An electron in a nanocrystal of tetrahedral symmetry with 26 facets

In nm, the crystal is cut out by x ≤ 3, x + y ≤ 5, x + y − z ≤ 6 and x + y + z ≤ 5, with their images under permutations of x, y and z and changes of two signs. Bound the lowest eigenvalue λ of the continuum −∇² with hard walls, and the confinement energy 38.1λ/m meV for an effective mass of m = 0.067 electron masses.

Bounds are rounded outwards (lower ones down, upper ones up). Gaps, percentages and energies in meV come from the printed bounds.

facet | copies | corners | area | distance from (0, 0, 0) | copies×area/distance
x = 3 | 6 | (3, 0, −2), (3, 1, −2), (3, 2, −1), (3, 2, 0), (3, 0, 2), (3, −1, 2), (3, −2, 1), (3, −2, 0) | 11 | 3 | 22
x + y = 5 | 12 | (3, 2, −1), (2, 3, −1), (2, 3, 0), (3, 2, 0) | √2 | 5√2/2 | 24/5
x + y − z = 6 | 4 | (2, 1, −3), (1, 2, −3), (1, 3, −2), (2, 3, −1), (3, 2, −1), (3, 1, −2) | 3√3 | 2√3 | 6
x + y + z = 5 | 4 | (3, 2, 0), (2, 3, 0), (0, 3, 2), (0, 2, 3), (2, 0, 3), (3, 0, 2) | 13√3/2 | 5√3/3 | 78/5

The volume is 66 + 20 + 24 + 130/3 = 460/3, and a ball of that volume has a lower level (Faber–Krahn), so λ ≥ 0.8952. A trial state that is constant on scaled copies of the surface gives λ ≤ π²Σ(area/distance)/(3×volume) ≈ π²×48.400/(3×153.33), at most 1.039.

The section at height z or −z has the area S = 34 − 2z − z² for 0 ≤ z ≤ 1, 35 − 2z − 2z² for 1 ≤ z ≤ 2 and 59 − 22z + 2z² for 2 ≤ z ≤ 3. By Faber–Krahn in the plane it costs at least V = (2.4048255…)²π/S, so the lowest level of −f″ + Vf is a lower bound. With each slab's least V, integrate −f″ + Vf = 0.867f downwards from f(3) = 0:

down to z | largest S | V ≥ | −f′/f
2.8 | 13.08 | 1.38 | 5.03
2.6 | 15.32 | 1.18 | 2.54
2.4 | 17.72 | 1.02 | 1.71
2.2 | 20.28 | 0.895 | 1.28
2 | 23.00 | 0.789 | 1.00
1.8 | 24.92 | 0.729 | 0.813
1.6 | 26.68 | 0.680 | 0.667
1.4 | 28.28 | 0.642 | 0.549
1.2 | 29.72 | 0.611 | 0.448
1 | 31.00 | 0.586 | 0.359
0.8 | 31.76 | 0.572 | 0.280
0.6 | 32.44 | 0.560 | 0.207
0.4 | 33.04 | 0.549 | 0.137
0.2 | 33.56 | 0.541 | 0.070
0 | 34.00 | 0.534 | 0.0026

With no node and f still growing at the middle, λ ≥ 0.867. Among states even under x ↔ y and x ↔ −y, Liu's Crouzeix–Raviart bound (14808 faces) puts the first two levels above 0.870 and 1.63. Given the second, Lehmann–Goerisch turns each Ritz upper bound into a lower one, here with polynomials on 160 tetrahedra:

degree | functions | lower | upper | gap/upper | time
2 | 184 | 0.911 | 0.961 | 5.2% | 30 ms
3 | 649 | 0.9381 | 0.9398 | 0.18% | 70 ms
4 | 1576 | 0.93891 | 0.93926 | 0.037% | 0.2 s
6 | 5456 | 0.939106 | 0.939151 | 0.0048% | 1.2 s

With 0.939106 ≤ λ ≤ 0.939151, the energy is 534.028 to 534.055 meV, of which Faber–Krahn proves 95% and the slices 92%. The lowest level that is odd under x ↔ y lies in [1.8915, 1.8935], by the same method, so it is 541.5 to 542.8 meV higher.